Finite-size gap criteria for a qutrit chain with a matrix-product ground state

On an infinite chain with the states |0⟩, |1⟩, |2⟩, Ω has amplitudes ⋯A(s₁)A(s₂)⋯, where
A(0) = [[1,1], [0,0]]
A(1) = [[1,−1], [1,0]]
A(2) = [[1,0], [0,−2]]
In H = Σhᵢ, each h projects 2 adjacent sites on the kernel of their density matrix in Ω. Bound the bulk gap Δ.

All bounds are rounded outwards (lower ones down, upper ones up). The percentage width comes from the printed bounds, as does the percentage after “at least”, which is rounded down.

The entries of A(s₁)A(s₂) give the 2-site states that occur in Ω:
(1,1): |00⟩ + 2|01⟩ + |02⟩ + |10⟩ + |12⟩ + |20⟩ + |21⟩ + |22⟩
(1,2): |00⟩ − |01⟩ − 2|02⟩ + |10⟩ − |11⟩ + 2|12⟩ + |20⟩ − |21⟩
(2,1): |10⟩ + |11⟩ + |12⟩ − 2|21⟩
(2,2): |10⟩ − |11⟩ + 4|22⟩
They span 4 of 9 dimensions. Products of length 2 span all 2×2 matrices and 3 sites have exactly 4 zero-energy states. So on any longer stretch those differ only by their end indices, and Ω is the infinite chain's only one. The range of h is the orthogonal complement, spanned by these orthogonal vectors (squared norms in brackets):
φ₁ = |00⟩ − |20⟩ (2)
φ₂ = |01⟩ − |10⟩ − |11⟩ − |21⟩ (4)
φ₃ = |00⟩ − |02⟩ − 2|10⟩ + 2|11⟩ + |20⟩ + |22⟩ (12)
φ₄ = 2|00⟩ − 3|01⟩ + 4|02⟩ − |10⟩ − |11⟩ + 2|20⟩ − |21⟩ (36)
φ₅ = 31|00⟩ + 12|01⟩ − 19|02⟩ + 34|10⟩ − 2|11⟩ − 72|12⟩ + 31|20⟩ − 20|21⟩ − 9|22⟩ (9252)

H² is H plus anticommutators, and only those of overlapping terms can be negative. Projectors obey {h₁,h₂} ≥ −c(h₁ + h₂), where c² is the largest eigenvalue x < 1 of h₁h₂. Its distinct blocks with such an x above 0:
On the 27 states connected to |000⟩ h₁ and h₂ have ranks 15 and 15; x = 0.673
So c ≤ 0.821: H² ≥ (1 − 2c)H has coefficient −0.642 and fails.

Finite-size criteria. Let εₘ be the least nonzero level of m consecutive terms. Here ε₅ ≥ 0.1171, so for weights wⱼ the translates of (Σwⱼhⱼ)² sum to at least ε₅(Σwⱼ)²H/5, by Cauchy–Schwarz. That sum counts the products of terms n apart with weight qₙ = Σwⱼwⱼ₊ₙ. Compared with q₁H², it lacks only products of commuting terms, which are ≥ 0, and h² = h bounds its excess.
Knabe's flat weights: w = (1, 1, 1, 1, 1), q = (5, 4, 3, 2, 1), so 4H² + H ≥ (5²/5)·0.1171H, which is empty unless ε₅ > 1/5.
Gosset and Mozgunov's j(m + 1 − j): w = (5, 8, 9, 8, 5), q = (259, 224, 154, 80, 25), so 224H² + 35H ≥ (35²/5)·0.1171H, which is empty unless ε₅ > 1/7.

The transfer map E(X) = ΣA(s)XA(s)ᵀ is [[3,0,0,2], [1,−2,−1,0], [1,−1,−2,0], [1,0,0,4]] on X₁₁,X₁₂,X₂₁,X₂₂. From (x + 3)(x + 1)(x − 2)(x − 5) = 0 its top eigenvalue is λ = 5, with left eigenvector L = diag(1, 2) and right R = [[8,1], [1,8]]. The next in modulus is −3, so the correlation length is 1.96.

Upper bound. Superpose, with phases zˣ = e^(ikx), the states in which site x has B in place of A, where B(0) = 2e₁₁ + e₁₂, B(1) = −3e₁₁, B(2) = 4e₁₂ − 3e₂₁ in matrix units eᵢⱼ. A term of H feels only the copies with B under it, and each φ contributes:
φ | N = ⟨φ|BA + zAB⟩ | tr(N†LNR)/‖φ‖²
φ₁ | 2e₁₁ + 2e₁₂ + 3e₂₁ + 3e₂₂ | 198
φ₂ | (5+z)e₁₁ + (−2−z)e₁₂ + (3+z)e₂₁ + (−3−z)e₂₂ | 253/2 + (133/2) cos k
φ₃ | −3ze₁₁ + 8e₁₂ + (−6−4z)e₂₁ + (−3−2z)e₂₂ | 144 + 84 cos k
φ₄ | (5+9z)e₁₁ + (2+19z)e₁₂ + (−3+z)e₂₁ + (−9−z)e₂₂ | 317/2 + (287/6) cos k
φ₅ | (100+63z)e₁₁ + (40−304z)e₁₂ + (−6+20z)e₂₁ + (−153−254z)e₂₂ | 61964/257 + (90340/771) cos k
The sum 868.1 + (81085/257) cos k, over λ²tr(LR) = 600, is the energy per site: 0.9210 at k = π. Less their component 11/60 along Ω, copies 0,1,2,3 sites apart overlap by 3.20, −1.45, 1.14, −0.731, and the Fourier sum of all overlaps is the squared norm per site, 12.11. So Δ ≤ 0.0761. The single mode Σₓe^(ikx)(Oₓ − ⟨O⟩)Ω with O = |2⟩⟨1| and k = π gives 0.292. Optimizing B on 1, 2, 3, 4, 5 sites (8, 24, 72, 216, 648 parameters, 2 s) gives Δ ≤ 0.0744, 0.0670, 0.0666, 0.0665, 0.0665 at k = π.

The lower bounds from each length follow, but no length makes a finite-size criterion positive. A semidefinite program also finds a γ for which H² − γH splits into positive m-term pieces and positive distant products, so Δ ≥ γ.
m | largest matrix | εₘ ≥ | unknowns in the program | γ | seconds
2 | 27 | 0.1798 | 15 | fails (≈ −0.17) | 0.01
3 | 81 | 0.1651 | 276 | 0.0445 | 0.1
4 | 243 | 0.1281 | 3003 | 0.0643 | 9.9
5 | 729 | 0.1171 | – | not run | 0.4

So 0.0643 ≤ Δ ≤ 0.0665, a width of 3.3% of the upper bound. The level ε₅ exceeds Δ by at least 76%.

Multiplying A(0) by t and rebuilding h gives these brackets, from γ on 3 terms and B on 4 sites:
t | correlation length | Δ
1/3 | 1.89 | 0.00694 to 0.0116
1/2 | 1.93 | 0.0164 to 0.0238
1 | 1.96 | 0.0445 to 0.0665
2 | 1.31 | 0.125 to 0.155
3 | 0.870 | 0.209 to 0.216